Does a stack of four dielectric layers reflect at every angle up to 45°?

An infinite stack of period 1 has thicknesses d = 0.5, 0.1, 0.1 and 0.3 and permittivities ε = 12.5, 2, 12.5 and 16. Let ν be the period over the vacuum wavelength, and λ = (2πν)². Light that has angle θ in vacuum obeys −(p u′)′ = λ w u, with p = 1 and w = ε − sin²θ for TE waves, or p = 1/ε and w = 1 − sin²θ/ε for TM waves. The first gap runs from ν₁ to ν₂. Is any frequency in it for both polarizations and all θ ≤ 45°?

Bounds are rounded outwards (lower ones down, upper ones up). Percentages come from the printed numbers.

As θ grows w falls, so by min–max every edge rises, and only ν₂ at 0° and ν₁ at 45° matter. At 0° the two polarizations have the same bands, so start there with TE. The edges are the two lowest antiperiodic eigenvalues λⱼ = 1/xⱼ, and by Hadamard's theorem the period's transfer matrix has (2 + tr T)/4 = Π(1 − λxⱼ). A layer with r = d/p, m = wd and φ² = λrm multiplies (u, pu′) by [[cos φ, r sin φ/φ], [−λm sin φ/φ, cos φ]]. The running product T is a power series with exact rational coefficients, shown here cut short and rounded:

through layer | r | m | T₁₁ | T₁₂ | T₂₁ | T₂₂
1 | 0.5 | 6.25 | 1 − 1.5625λ + 0.40690λ² | 0.5 − 0.26042λ | −6.25λ + 3.2552λ² | 1 − 1.5625λ + 0.40690λ²
2 | 0.1 | 0.2 | 1 − 2.1975λ + 0.75015λ² | 0.6 − 0.422λ | −6.45λ + 3.6309λ² | 1 − 1.6725λ + 0.47496λ²
3 | 0.1 | 1.25 | 1 − 2.905λ + 1.2647λ² | 0.7 − 0.62883λ | −7.7λ + 6.8069λ² | 1 − 2.485λ + 1.1233λ²
4 | 0.3 | 4.8 | 1 − 5.935λ + 6.0391λ² | 1 − 1.9503λ | −12.5λ + 27.447λ² | 1 − 6.565λ + 6.8237λ²

The full, unrounded product has
(2 + tr T)/4 ≈ 1 − 3.125 λ + 3.215702 λ² − 1.314685 λ³ + 0.2867043 λ⁴ − 0.03877984 λ⁵ + …

The xⱼ are the Green's operator's eigenvalues, all positive, and Newton's identities give its traces sₙ = Σ xⱼⁿ:
s₁ = Σr Σm/4 = 1×12.5/4 = 3.125
s₂ ≈ 3.125 s₁ − 3.215702 × 2 ≈ 3.334221
s₃ ≈ 3.125 s₂ − 3.215702 s₁ + 1.314685 × 3 ≈ 4.314427
s₄ ≈ 3.125 s₃ − 3.215702 s₂ + 1.314685 s₁ − 0.2867043 × 4 ≈ 5.722297
s₅ ≈ 3.125 s₄ − 3.215702 s₃ + 1.314685 s₂ − 0.2867043 s₁ + 0.03877984 × 5 ≈ 7.689665

Since x₁ ≤ s₁, ν₁ ≥ 0.0900 (Lyapunov, Krein). The ratio sₙ/sₙ₋₁ bounds x₁ from below, being a weighted mean of the xⱼ. Likewise the roots of (s₃ − xs₂)(s₅ − xs₄) = (s₄ − xs₃)² are Ritz values, and bound x₁ and x₂ from below. From these s₂ to s₅, x² − 2.04378x + 0.928391 ≈ 0, so x₁ ≥ 1.3622 and x₂ ≥ 0.681. Each leaves less of s₅ for the other: x₁⁵ + x₂⁵ ≤ s₅, with x₂ ≤ x₁, gives x₁ ≤ 1.4980 and x₂ ≤ 1.25. The exact traces confirm all four. Without rounding, in terms of ν = 1/(2π√x), and ending at other traces, against a true gap of about 0.017474 (uncertified, from the roots of 2 + tr T):

last trace | ν₁ | ν₂ | share of the gap proved
1 | ≥ 0.0900 | ≥ 0.127 | none
2 | [0.117, 0.155] | ≥ 0.140 | none
3 | [0.124, 0.140] | ≥ 0.140 | none
4 | [0.127, 0.138] | [0.141, 0.415] | 17.2%
5 | [0.1300, 0.1364] | [0.142, 0.193] | 32.0%
6 | [0.1323, 0.1341] | [0.1470, 0.1555] | 73.8%
7 | [0.13306, 0.13326] | [0.1499, 0.1512] | 95.2%
8 | [0.133139, 0.133160] | [0.15053, 0.15070] | 99.4%
9 | [0.1331474, 0.1331494] | [0.150610, 0.150632] | 99.9%

For TM at 45°:

through layer | r | m | T₁₁ | T₁₂ | T₂₁ | T₂₂
1 | 6.25 | 0.48 | 1 − 1.5λ + 0.375λ² | 6.25 − 3.125λ | −0.48λ + 0.24λ² | 1 − 1.5λ + 0.375λ²
2 | 0.2 | 0.075 | 1 − 1.6035λ + 0.43450λ² | 6.45 − 3.4724λ | −0.555λ + 0.35629λ² | 1 − 1.9763λ + 0.62181λ²
3 | 1.25 | 0.096 | 1 − 2.3573λ + 0.99054λ² | 7.7 − 6.3547λ | −0.651λ + 0.54544λ² | 1 − 2.6555λ + 1.0867λ²
4 | 4.8 | 0.290625 | 1 − 6.1796λ + 6.0605λ² | 12.5 − 25.588λ | −0.941625λ + 1.7522λ² | 1 − 5.5908λ + 5.3871λ²

The full, unrounded product has
(2 + tr T)/4 ≈ 1 − 2.94258 λ + 2.86189 λ² − 1.10858 λ³ + 0.229430 λ⁴ − 0.0294849 λ⁵ + …

s₁ = Σr Σm/4 = 12.5×0.941625/4 = 2.942578125
s₂ ≈ 2.94258 s₁ − 2.86189 × 2 ≈ 2.93499
s₃ ≈ 2.94258 s₂ − 2.86189 s₁ + 1.10858 × 3 ≈ 3.54085
s₄ ≈ 2.94258 s₃ − 2.86189 s₂ + 1.10858 s₁ − 0.229430 × 4 ≈ 4.36398
s₅ ≈ 2.94258 s₄ − 2.86189 s₃ + 1.10858 s₂ − 0.229430 s₁ + 0.0294849 × 5 ≈ 5.43382

From these s₂ to s₅, x² − 1.8329x + 0.72434 ≈ 0, so x₁ ≥ 1.2563 and x₂ ≥ 0.576. Then x₁ ≤ 1.3996 and x₂ ≤ 1.19. The exact traces confirm all four. Without rounding, in terms of ν = 1/(2π√x), and ending at other traces, against a true gap of about 0.01519:

last trace | ν₁ | ν₂ | share of the gap proved
1 | ≥ 0.0927 | ≥ 0.131 | none
2 | [0.121, 0.160] | ≥ 0.144 | none
3 | [0.128, 0.145] | ≥ 0.144 | none
4 | [0.132, 0.144] | [0.145, 0.457] | 6.58%
5 | [0.1345, 0.1420] | [0.146, 0.210] | 26.3%
6 | [0.1372, 0.1398] | [0.149, 0.161] | 60.6%
7 | [0.13835, 0.13868] | [0.1528, 0.1545] | 93.0%
8 | [0.138483, 0.138517] | [0.15358, 0.15378] | 99.2%
9 | [0.1384972, 0.1385007] | [0.153676, 0.153701] | 99.9%

So ν₁ at 45° lies in [0.1384972, 0.1385007] for TM, and nine traces likewise put it in [0.13556, 0.13557] for TE, against [0.150610, 0.150632] for ν₂ at 0°. Hence 0.1385007 < ν < 0.150610 is in the gap throughout, which is 69% of the gap proved at 0°.